Stretching zero-point energy of NCO⁻

Consider the 2 bonds of NCO⁻, leaving out all other motion: 1 is C–N (1.186 Å, a = 2.23 Å⁻¹); 2 is C–O (1.226 Å, a = 2.34 Å⁻¹). With Δrᵢ a bond's extension and aᵢ its Morse parameter, let xᵢ = aᵢΔrᵢ ∈ ℝ, pᵢ = −i∂/∂xᵢ and yᵢ = 1 − exp(−xᵢ). Wilson's kinetic matrix and B3LYP/def2-TZVPPD force constants, rounded and without couplings under 0.4%, give symmetric matrices g and f. In cm⁻¹, H = p·gp + y·fy, with

p·gp = 12.97p₁² + 13.46p₂² − 14.66p₁p₂,
y·fy = 78740y₁² + 50840y₂² + 12760y₁y₂.

Bound its lowest eigenvalue E. All claims are about this model, not about experiment.

Bounds, including any figure marked "at least" or "at most", are rounded outwards (lower ones down, upper ones up); within lower bounds, ε and d·η/2 are rounded up, and the bonds' energies down, while the full N is shrunk slightly. The percentages below come from the printed numbers.

Uncoupled, each bond would be a Morse oscillator with energy √(gᵢᵢfᵢᵢ) − gᵢᵢ/4, in all 1007.331 + 823.863 = 1831.194. Since |2gᵢⱼpᵢpⱼ| ≤ ε(gᵢᵢpᵢ² + gⱼⱼpⱼ²) for ε = |gᵢⱼ|/√(gᵢᵢgⱼⱼ), and likewise for f, paying for the cross terms leaves the shares (0.445, 0.445) of the gᵢᵢ and (0.899, 0.899) of the fᵢᵢ. So E ≥ 637.74 + 521.72 = 1159.46, and with one quantum in bond 2 the next level is at least 2193.92.

Completing a square with any vector field F(x) gives p·gp ≥ div F − F·g⁻¹F. Take F = N(y − η) for a matrix N with diagonal d, so that div F = Σdᵢ(1 − yᵢ), and put η = f⁻¹d/2. What remains is a quadratic form, and

E ≥ tr N − d·η/2 whenever f − Nᵀg⁻¹N ⪰ 0.

For N = diag(727.2, 561.2) that matrix has the pivots 19800, 22.6, and E ≥ 1288.4 − 2.94. The choice N = √(gf) makes the matrix vanish. Its trace is half the sum of the harmonic frequencies 1253.3, 2208.4, which before their rounding is at least 1730.89. It has d = (962.78, 768.12) and η = (0.00556, 0.00686), whose unrounded values give d·η/2 ≤ 5.31. A rounded version that passes the test exactly is N = [962.78, −167.49; −283.83, 768.11], which gives 1725.58.

From above, take the product of exp(−bᵢ(1 − mᵢ)xᵢ + bᵢyᵢ), with b = (77.92, 61.46) and means ⟨y⟩ = m = (0.00582, 0.00741). Its energy is 912.93 (kinetic) + 912.86 (variances) + 6.01 (m·fm). Ritz's method multiplies it by polynomials in y. Each distance below is to the best opposite bound, 1725.78 or 1725.92, relative to the anharmonic correction 5.31.

method | bound | distance | time
N diagonal | ≥ 1285.46 | 8290% | 20 ms
N full (4 entries) | ≥ 1725.58 | 6.4% | 1 ms
degree 0 (1 function) | ≤ 1831.8 | 2000% | 10 ms
degree 2 (6 functions) | ≤ 1733.2 | 140% | 10 ms
degree 4 (15 functions) | ≤ 1726.52 | 14% | 10 ms
degree 6 (28 functions) | ≤ 1725.97 | 3.6% | 10 ms
degree 8 (45 functions) | ≤ 1725.92 | 2.6% | 10 ms

Temple's inequality, with the variance 59.21 at degree 8 and the next level's bound 2193.92, gives E ≥ 1725.78. That beats the full N. So 1725.78 ≤ E ≤ 1725.92 for NCO⁻, and the uncoupled value is too high by at least 100.

Relative to the diagonal, bonds 1 and 2 are coupled by −0.555 in g and 0.101 in f, and their y's have correlation −0.345 in the Ritz state. Ignoring it costs at most 450 from below (N diagonal) and at most 110 from above (a product).

Gaps and ratios use the printed bounds unless stated. Intermediate decimals and uncertified values are each rounded from full precision. The final lower bound is from Temple's inequality. The rounded N that is printed proves less.